Dicke model of 50 + 20 qubits with a diamagnetic term

Qubits with Pauli matrices X, Y, Z form groups of N = 50 and 20, and Σₛ sums over group s. They couple to an untruncated mode through q = a + a† and yₛ = ΣₛXᵢ/√Nₛ. In units of a's quantum,
H = a†a + 0.75Σ₁Zᵢ + Σ₂Zᵢ + 0.25q² + 0.6qy₁ + 0.3qy₂.
Enclose the ground energy E over all spin sectors, and ⟨q²⟩.

Bounds and percentage ranges are rounded outwards (lower ends down, upper ends up), and product states' energies are rounded up. Gaps and percentage errors come from the printed numbers.

With |A|² = A†A, a†a = |a − a†|²/4 + q²/4 − 1/2, so the commuting coordinates x = (q, y₁, y₂) have the potential xᵀKx/4, with K = [2, 1.2, 0.6; 1.2, 0, 0; 0.6, 0, 0]. The qubits' splittings are Δ = 1.5, 2. If each group were an oscillator (Holstein–Primakoff), the squared frequencies would be the eigenvalues of diag(1, 1.5, 2)(K + diag(0, 1.5, 2)), so z³ − 8.25z² + 18.62z − 7.74 = 0 and z ≈ 0.534, 3.24, 4.48. The unrounded roots estimate E as (Σ√z − 4.5)/2 − 57.5 ≈ −57.42688. A product state with ⟨X⟩ = 0, 0, and each mode in its best Gaussian state, gives E ≤ −57.29289. Ritz's method on 7936 permutation-symmetric states about it gives E ≤ −57.42618, a gain of C ≈ 0.133.

From below, subtract |A|²/4 for one operator A on each mode and each qubit, as if the ground state were a Gaussian in x.
For a: A = (a − a†) + 1.273q + 0.454y₁ + 0.19y₂. Its commutator leaves (1.273 − 1)/2 = 0.1365.
For a qubit of group 1: A = −icY + 1.228(X − y₁/√50) + (0.554q + 1.14y₁ − 0.031y₂)/√50. Its own X has the weight 1.228 + (1.14 − 1.228)/50 = 1.22624, so c = 1.5/1.22624 ≈ 1.2232516 makes the commutator supply 0.75Z. In the sum over the group, Σ(X − y/√N)² = N − y² and its cross terms cancel, so the group costs 50(c² + 1.228²)/4 ≤ 37.55411.
For a qubit of group 2: A = −icY + 1.416(X − y₂/√20) + (0.268q − 0.036y₁ + 1.402y₂)/√20. Its own X has the weight 1.416 + (1.402 − 1.416)/20 = 1.4153, so c = 2/1.4153 ≈ 1.413128, and the cost is 20(c² + 1.416²)/4 ≤ 20.00994.
Let W's rows be the linear forms in x that end each A. What is left of K is
K + diag(0, 1.228², 1.416²) − WᵀW = [0.000731, 0.000146, −0.000432; 0.000146, 0.000972, −0.000448; −0.000432, −0.000448, 0.002391].
That is positive semidefinite, with the nonzero pivots 7.3e-4, 9.4e-4, 0.0020, so E ≥ 0.1365 − 37.55411 − 20.00994 = −57.42755.

With more digits, and with parts of W left out:
restriction | lower bound | gap/C | time
no x in the mode's A (adiabatic) | −58.001 | 4.3 | 20 ms
W diagonal | −58.331 | 6.8 | 20 ms
no q in the qubits' A | −57.563 | 1.0 | 20 ms
no y in the mode's A | −57.536 | 0.83 | 20 ms
no restriction | −57.42644 | 0.0020 | 20 ms
The oscillator estimate is too low by 0.33% to 0.53% of C.

Re-optimized squares give H + 0.01q² ≥ −57.41666 and H − 0.01q² ≥ −57.43643. Subtracting E ≤ −57.42618 and dividing shows 0.952 ≤ ⟨q²⟩ ≤ 1.025 in the ground state, where a's vacuum has 1.

With one thing changed, and C taken afresh in each row:
change | product state's ⟨X⟩ | its energy | oscillator estimate | E | gap/C
mode–qubit couplings × 0.25 | 0, 0 | −57.2928932 | −57.2995926 | [−57.2995924, −57.2995916] | 1.2e-4
× 0.5 | 0, 0 | −57.2928932 | −57.3206647 | [−57.3206537, −57.3206472] | 2.3e-4
× 0.75 | 0, 0 | −57.292893 | −57.359740 | [−57.359658, −57.359619] | 5.8e-4
× 1.5 | 0.651, 0.454 | −58.862 | unstable | [−59.244, −59.034] | 1.2
× 2 | 0.913, 0.799 | −76.033 | unstable | [−76.303, −76.091] | 3.7
each N × 4 | 0, 0 | −229.792893 | −229.926881 | [−229.926774, −229.926704] | 5.2e-4
each N × 20 | 0, 0 | −1149.792893 | −1149.926881 | [−1149.926885, −1149.926845] | 3.0e-4